A donor in a parabolic wire and a transverse magnetic field

The confinement has ω_x = 0.25 and ω_z = 0.25, and B = 1 lies along z. In effective atomic units and without spin, H = ½(p + A)² + 0.03125x² + 0.03125z² − 1/r, with A = (0, x, 0). Enclose E, the lowest level with even parity under (x, y) → (−x, −y) and odd parity under z → −z, in the 3D continuum.

Bounds, including intermediate ones, are rounded outwards (lower ones down, upper ones up). Gaps and percentages come from the printed numbers.

Expanded, H = H₀ − 1/r with H₀ = ½p² + 0.53125x² + 0.03125z² + x p_y. Its normal modes have Ω⁴ − 1.0625Ω² = 0, or Ω = 0 and 1.0308; Ω = 0.25 along z, with one quantum of 0.25 for the odd parity. So its spectrum in the sector starts at E₀ ≈ 0.8904.

By the diamagnetic inequality in the half-space z > 0, 0.2(p + A)² − 1/r ≥ −0.125/0.4. The rest of H is at least 0.6057, so E ≥ 0.2932. Giving 0.027p² to the attraction puts its level n = 2 at −0.125/0.054. Then H₀ − 0.027p² has Ω⁴ − 1.00513Ω² = 0, or Ω = 0 and 1.0026; Ω = 0.24316 along z, with one quantum of 0.24316 for the odd parity, so it's at least 0.8660. Together, E ≥ −1.4489. From above, the trial function r e^(−λr) with nℓ, m = 2p, 0 has ⟨H⟩ = 0.5λ² − 0.5λ + 0.9375/λ², and λ = 1.3 gives E ≤ 0.7498.

To prove E ≥ ε, show that H − ε has no negative eigenvalue. For a share t of the kinetic energy, write H − ε = [t(p² + λ²)/2 − 1/r] + W. The bracket is diagonal in the Sturmians, which are Coulomb functions with the common exponent λ and ⟨1/r⟩ = 1. Its entries are tλn − 1, with n = radial nodes + ℓ + 1, so only the first few are negative. If W ≥ 0, then W ≥ WP(PWP)⁻¹PW for any projector P (Aronszajn), and with P on a few Sturmians that leaves a finite matrix. For one function φ, with w = ⟨s, Wφ⟩ on each Sturmian s, the determinant changes sign, so that one negative eigenvalue is lifted, if ⟨φ, Wφ⟩ + Σw²/(tλn − 1) < 0. Sturmians left out of a table have w = 0.

Take t = 0.052, λ = 7 and ε = −0.41. Then H₀ − 0.026p² has Ω⁴ − 1.00725Ω² = 0, or Ω = 0 and 1.00362; Ω = 0.243413 along z, with one quantum of 0.243413 for the odd parity, so it's at least 0.86692. That is at least ε + tλ²/2 = 0.864, so W ≥ 0. For the single Sturmian φ with nℓ, m = 2p, 0,
  Wφ = [13.272/r − 24.09 + 0.53125x² + 0.03125z² + x p_y]φ.
The table has each operator's element between s and φ at λ = 1. By scaling, w is their sum with the weights −24.09/7 ≈ −3.4414, 0.53125/7³ ≈ 0.0015488, 0.03125/7³ ≈ 9.1108e-5 and 1/7 ≈ 0.14286, plus 13.272 for s = φ.
s (nℓ, m) | overlap | x² | z² | x p_y | w | tλn − 1 | w²/(tλn − 1)
2p, 0 | 2 | 3 | 9 | 0 | 6.395 | −0.272 | −150.4
3p, 0 | −1 | −9/2 | −27/2 | 0 | 3.433 | 0.092 | 128.1
4p, 0 | 0 | 9√10/10 | 27√10/10 | 0 | 0.005186 | 0.456 | 5.9e-5
4f, 2 | 0 | 2√3 | 0 | √3/2 | 0.1291 | 0.456 | 0.037
4f, 0 | 0 | −6√10/5 | 12√10/5 | 0 | −0.005186 | 0.456 | 5.9e-5
4f, −2 | 0 | 2√3 | 0 | −√3/2 | −0.1184 | 0.456 | 0.031
5p, 0 | 0 | −3√5/10 | −9√5/10 | 0 | −0.001222 | 0.82 | 1.8e-6
5f, 2 | 0 | −√6/2 | 0 | 0 | −0.001897 | 0.82 | 4.4e-6
5f, 0 | 0 | 3√5/5 | −6√5/5 | 0 | 0.001833 | 0.82 | 4.1e-6
5f, −2 | 0 | −√6/2 | 0 | 0 | −0.001897 | 0.82 | 4.4e-6
The last column and ⟨φ, Wφ⟩ = 6.395 add up to −16 < 0. That lifts the bracket's only negative entry, so E ≥ −0.41.

Now P takes all Sturmians with n ≤ N. The upper bound is Rayleigh–Ritz's in the same shells, with its own λ, and both are checked in interval arithmetic.
N | functions | λ | t | lower | upper | gap/binding | seconds, given λ
2 | 1 | 7 | 0.052 | −0.41 | 0.75 | 2.5 | 0.01
3 | 2 | 5.5 | 0.053 | 0.06 | 0.70 | 1.4 | 0.01
4 | 6 | 5 | 0.05 | 0.24 | 0.504 | 0.57 | 0.01
6 | 19 | 5 | 0.041 | 0.359 | 0.447 | 0.19 | 0.02
8 | 44 | 4 | 0.055 | 0.415 | 0.4321 | 0.037 | 0.03
11 | 110 | 4 | 0.055 | 0.4255 | 0.42729 | 0.0039 | 0.06
15 | 280 | 4 | 0.0549 | 0.42637 | 0.426561 | 4.1e-4 | 0.5
18 | 489 | 4 | 0.05488 | 0.426486 | 0.426527 | 8.8e-5 | 3
With E₀ ≈ 0.8903882, the binding energy obeys 0.463861 ≤ E₀ − E ≤ 0.463903, and relative gaps use its lower end. The earlier lower bounds fall short of the best upper one by 29% (diamagnetic inequality), 404% (shared kinetic energy) and 180% (one-function projection).

Keeping only the lowest angular momenta, at N = 15 and the same λ, with t searched afresh:
max ℓ | its weight in ψ at N = 18 (uncertified) | lower | upper
1 | 0.8368 | none found | 0.678
3 | 0.1401 | 0.379 | 0.480
5 | 0.0197 | 0.4192 | 0.439
7 | 0.0028 | 0.4252 | 0.4291
9 | 4.3e-4 | 0.42614 | 0.42705

The best Ritz function's moments (uncertified), with the first trial's in brackets, are ⟨1/r⟩ ≈ 0.528 (0.650), ⟨x²⟩ ≈ 0.702 (0.888), ⟨y²⟩ ≈ 0.940 (0.888), ⟨z²⟩ ≈ 3.92 (2.66) and ⟨L_z⟩ ≈ 0.101 (0).

Varying B:
B | E₀ | binding at least | at most
0.35 | 0.5901 | 0.38928 | 0.38929
0.7 | 0.7467 | 0.43512 | 0.43520
1 | 0.8904 | 0.46386 | 0.46391
1.4 | 1.086 | 0.4921 | 0.4938

The sector's lowest level of H + gz² is concave in g, and its slope is the mean ⟨z²⟩. So the chords between lower bounds at ±g and E ≤ 0.426527 enclose that mean.
g | lower at g | lower at −g | mean ≥ | ≤
0.009 | 0.460253 | 0.389264 | 3.74 | 4.15
0.0009 | 0.429991 | 0.422921 | 3.84 | 4.01
0.00009 | 0.426839 | 0.426126 | 3.46 | 4.46